Ground-state phase diagram of the 3-state Potts model on the triangular bilayer

The infinite triangular bilayer consists of the integer points (x, y, z) with z = 0 or 1, with metric R² = x² + xy + y² + z². Each site has one of 3 colours s, and H = Σ J δ(sᵢ, sⱼ), counting each pair once, with couplings labelled by symmetry class.

class | R² | example | pairs per site
1 | 1 | (0,0,0) to (1,0,0), Δz = 0 | 3
1′ | 1 | (0,0,0) to (0,0,1), Δz = ±1 | 1/2
2 | 2 | (0,0,0) to (1,0,1) | 3

Bound the ground-state energy per site, E₀, for all real J₁, J₁′ and J₂.

With spatial averages P = ⟨δ(sᵢ, sⱼ)⟩, the energy per site is E = 3J₁P₁ + (1/2)J₁′P₁′ + 3J₂P₂. An inequality that holds in every state of a small cluster can be averaged over all the cluster's symmetry images. That makes it a linear constraint on these moments in any configuration, periodic or not. Below, a, b, c, … are the values on a cluster's sites, in order, and brackets give the classes of their pairs.

On the right triangle a (0,0,0), b (1,0,0), c (0,0,1) [ab in class 1; ac in 1′; bc in 2], weights −1, 1, 1 give ⟨Σ N²⟩ = 3 − 2P₁ − 2P₁′ + 2P₂ ≥ 1, or L₁ = 1 − P₁ − P₁′ + P₂ ≥ 0. Here N is the total weight of the sites of one colour, and 3 integers with a given sum have the least Σ N² when as equal as possible.
On the sites of L₁, weights 1, −1, 1 give ⟨Σ N²⟩ = 3 − 2P₁ + 2P₁′ − 2P₂ ≥ 1, or L₂ = 1 − P₁ + P₁′ − P₂ ≥ 0.
On the triangle a (0,0,0), b (0,1,0), c (1,0,1) [ab in 1; ac, bc in 2], weights 1, 1, −1 give ⟨Σ N²⟩ = 3 + 2P₁ − 4P₂ ≥ 1, or L₃ = 1 + P₁ − 2P₂ ≥ 0.
On a (0,0,0), b (1,0,0), c (0,1,0), d (0,0,1), e (1,0,1) [ab, ac, bc, de in 1; ad, be in 1′; ae, bd, cd, ce in 2], unit weights give ⟨Σ N²⟩ = 5 + 8P₁ + 4P₁′ + 8P₂ ≥ 4+4+1, or L₄ = −1 + 2P₁ + P₁′ + 2P₂ ≥ 0.
On the sites of L₄, weights 1, 1, 1, −1, −1 give ⟨Σ N²⟩ = 5 + 8P₁ − 4P₁′ − 8P₂ ≥ 1, or L₅ = 1 + 2P₁ − P₁′ − 2P₂ ≥ 0.
On a (0,0,0), b (1,0,0), c (0,1,0), d (0,0,1), e (1,0,1), f (0,1,1), with [ab] for δ(a, b), add these lines, whose means follow the arrows:
  [ab] + [ac] + [bc] + [de] + [df] + [ef] → 6P₁
  2([ad] + [be] + [cf]) → 6P₁′
  2([ae] + [af] + [bd] + [bf] + [cd] + [ce]) → 12P₂
Over 3⁶ states the least sum is 4, so L₆ = −2 + 3P₁ + 3P₁′ + 6P₂ ≥ 0.

These, with the obvious P₁′ ≥ 0 and P₂ ≥ 0, enclose a polytope with 8 vertices. As E is linear, its least value at a vertex bounds E₀ from below.

vertex | k with Lₖ = 0 | P₁ | P₁′ | P₂ | E
I | 1, 2, 3, 5 | 1 | 1 | 1 | (6J₁ + J₁′ + 6J₂)/2
II | 1, 2 | 1 | 0 | 0 | 3J₁
III | 6 | 2/3 | 0 | 0 | 2J₁
IV | 2, 3 | 1/3 | 0 | 2/3 | J₁ + 2J₂
V | 4, 6 | 1/3 | 1/3 | 0 | (6J₁ + J₁′)/6
VI | 4, 6 | 1/3 | 0 | 1/6 | (2J₁ + J₂)/2
VII | 1, 4, 5 | 0 | 1 | 0 | J₁′/2
VIII | 3, 4, 5 | 0 | 0 | 1/2 | 3J₂/2

Periodic structures realize these:
I: colour 1 everywhere.
II: colour 1 where z ≡ 1 mod 2; otherwise colour 2 (2-site cell).
III: colour 1 at (0,0,1); colour 2 at (0,1,1); otherwise colour 3, with periods (1,0,0), (−1,2,0) (4-site cell).
IV: colour 1 where y + z ≡ 0 mod 2; otherwise colour 2 (4-site cell).
V: colour 1 at (0,0,0), (0,0,1); colour 2 at (1,0,0), (0,1,0); otherwise colour 3, with periods (1,1,0), (−1,2,0) (6-site cell).
VI: colour 1 at (0,0,0), (1,0,1); colour 2 at (0,0,1), (0,1,1); otherwise colour 3, with periods (1,1,0), (−1,2,0) (6-site cell).
VII: colour 1 where x − y ≡ 0 mod 3; colour 2 for 1; otherwise colour 3 (6-site cell).
VIII: colour 1 where x − y + z ≡ 0 mod 3; colour 2 for 1; otherwise colour 3 (6-site cell).

As all 8 are realized, the bound is always exact. A realized vertex is a ground state wherever no adjacent vertex (in brackets) is lower, for example:
II: J₁′ + 6J₂ ≥ 0 (I), J₁ ≤ 0 (III), J₂ ≥ J₁ (IV), J₁′ ≥ 6J₁ (VII).
III: J₁ ≥ 0 (II), J₁′ ≥ 6J₁ (V), J₂ ≥ 2J₁ (VI).
IV: 4J₁ + J₁′ + 2J₂ ≥ 0 (I), J₁ ≥ J₂ (II), 2J₁ + J₂ ≤ 0 (VIII).
V: 6J₁ ≥ J₁′ (III), 3J₂ ≥ J₁′ (VI), J₁′ ≥ 3J₁ (VII).
VI: 2J₁ ≥ J₂ (III), J₁′ ≥ 3J₂ (V), J₂ ≥ J₁ (VIII).
VII: J₁ + J₂ ≥ 0 (I), 6J₁ ≥ J₁′ (II), 3J₁ ≥ J₁′ (V), 3J₂ ≥ J₁′ (VIII).
VIII: 6J₁ + J₁′ + 3J₂ ≥ 0 (I), 2J₁ + J₂ ≥ 0 (IV), J₁ ≥ J₂ (VI), J₁′ ≥ 3J₂ (VII).

The last table starts from the box in which each moment has its own range, and admits the Lₖ by cluster size. It counts the region's vertices and those that a structure realizes. The searches whose results were kept took 0.05 s, with candidate clusters and inequalities already listed.

inequalities | vertices | realized | relative volume
none | 8 | 3 | 2.89
up to 3 sites | 7 | 5 | 1.37
up to 5 sites | 6 | 5 | 1.004
up to 6 sites | 8 | 8 | 1.000